Barta's bound for the Heisenberg model on a 14-site fragment of the simple cubic lattice

For 14 spins 1/2, H = Σ Sᵢ·Sⱼ over 22 bonds: 1–2, 1–4, 1–7, 2–3, 2–5, 2–8, 3–6, 3–9, 4–5, 4–10, 5–6, 5–11, 6–12, 7–8, 7–10, 8–9, 8–11, 9–12, 10–11, 10–13, 11–12, 12–14. Bound the lowest energy E with total Sᶻ = 1, and the step from E to the lowest energy with Sᶻ = 2.

Bounds are rounded outwards (lower ones down, upper ones up) unless marked “about”. Errors and the step's range come from the printed bounds.

Rotating the sublattice {1,3,5,8,10,12} by π about z (Marshall) makes every exchange element −1/2, so E ≥ min Hψ/ψ for any ψ > 0 on the 3003 configurations with 6 spins down. By Lieb–Mattis the ground state has spin (8 − 6)/2 = 1, so E is its energy. If a counts antiparallel bonds, ψ = 1 has Hψ/ψ = 5.5 − a. As a is at most 22 and averages 22×2×6×8/(14×13) = 1056/91, −16.5 ≤ E ≤ −6.104.

Take ψ = tᵃ with t = 1.26. Exchanging an antiparallel bond's spins adds −½t^(the change in a) to the diagonal energy. The worst configuration at each a:
a | configurations | down spins of the worst | Hψ/ψ
22 | 1 | {1,3,5,8,10,12} | −5.5 − ½(2t⁻³ + 4t⁻⁴ + 10t⁻⁵ + 6t⁻⁶) ≥ −9.118
20 | 1 | {2,4,6,7,9,11} | −4.5 − ½(4t⁻³ + 6t⁻⁴ + 6t⁻⁵ + 4t⁻⁶) ≥ −8.135
19 | 2 | {1,3,5,8,12,13} | −4 − ½(t³ + 2t⁻² + 3t⁻³ + 5t⁻⁴ + 6t⁻⁵ + 2t⁻⁶) ≥ −8.567
18 | 16 | {3,4,5,8,10,12} | −3.5 − ½(t⁴ + 2t⁻¹ + t⁻² + 4t⁻³ + 5t⁻⁴ + 3t⁻⁵ + 2t⁻⁶) ≥ −8.583
17 | 34 | {1,3,5,7,10,12} | −3 − ½(t⁵ + 2t⁻¹ + 3t⁻² + 4t⁻³ + 4t⁻⁴ + 3t⁻⁵) ≥ −8.593
16 | 49 | {1,3,5,10,11,12} | −2.5 − ½(t⁶ + 4t⁻¹ + 3t⁻² + 6t⁻³ + 2t⁻⁴) ≥ −8.930
15 | 140 | {2,3,4,7,10,12} | −2 − ½(t² + 3t + 4 + 3t⁻² + 4t⁻³) ≥ −8.629
14 | 285 | {1,2,3,10,11,12} | −1.5 − ½(4t² + 4 + 6t⁻¹) ≥ −9.057
13 | 442 | {1,3,4,10,11,12} | −1 − ½(t⁴ + t³ + t² + 3t + 1 + 4t⁻¹ + 2t⁻²) ≥ −8.662
12 | 557 | {3,4,5,10,11,12} | −0.5 − ½(t⁶ + t⁴ + t³ + t² + t + 4t⁻¹ + t⁻² + t⁻³ + t⁻⁴) ≥ −8.536
11 | 562 | {1,6,7,10,11,12} | −½(3t³ + 3t² + 4t + 1) ≥ −8.402
10 | 444 | {2,5,8,11,13,14} | 0.5 − ½(6t³ + 2t² + 2t) ≥ −8.349
9 | 282 | {2,4,5,8,10,11} | 1 − ½(t⁶ + t⁵ + 2t³ + t² + 4t) ≥ −7.903
8 | 136 | {4,5,6,10,11,12} | 1.5 − ½(2t⁶ + 2t⁴ + 2t³ + 2t) ≥ −8.283
7 | 40 | {4,5,6,10,11,13} | 2 − ½(t⁶ + t⁵ + 2t⁴ + 2t² + t) ≥ −6.327
6 | 10 | {1…6} | 2.5 − ½(2t⁶ + 2t⁵ + 2t⁴) ≥ −7.198
5 | 2 | {1,4,7,10,13,14} | 3 − ½(t⁶ + 3t⁵ + t³) ≥ −4.765
So E ≥ −9.118. Raising t worsens the row a = 14, and lowering it a = 22. Numerically, those values of a hold 11% and 22% of the true state's weight.

For comparison, H is the sum of the stars of 3 and 4 bonds around {1,3,5,8,10,12}, with the minima −(3 + 2)/4 and −(4 + 2)/4, so E ≥ −2×1.25 − 4×1.5 = −8.5.

The eigenvector certifies −7.97169 ≤ E ≤ −7.97168. Barta's and Rayleigh's bounds, each optimized, with parameters counted after symmetry and errors relative to that upper end:
  tᵃ (1 parameter): −9.068 (14%) and −7.559 (5.2%)
  a factor per bond and site (14 parameters, 0.1 s): −8.487 (6.5%) and −7.810 (2.0%)
  + pairs at distance 2 (27 parameters, 0.2 s): −8.408 (5.5%) and −7.885 (1.1%)
  + all pairs (34 parameters, 0.3 s): −8.337 (4.6%) and −7.903 (0.86%)
Rayleigh's best t is about 1.349, and at its unrounded value Barta's bound is about −11.6.

With 5 spins down, such functions give [−7.411, −7.044]. So by them alone the step lies between −7.411 + 7.903 = 0.492 and −7.044 + 8.337 = 1.293. That sector's eigenvector certifies [−7.06536, −7.06535], and the two eigenvectors narrow the difference to [0.90632, 0.90634].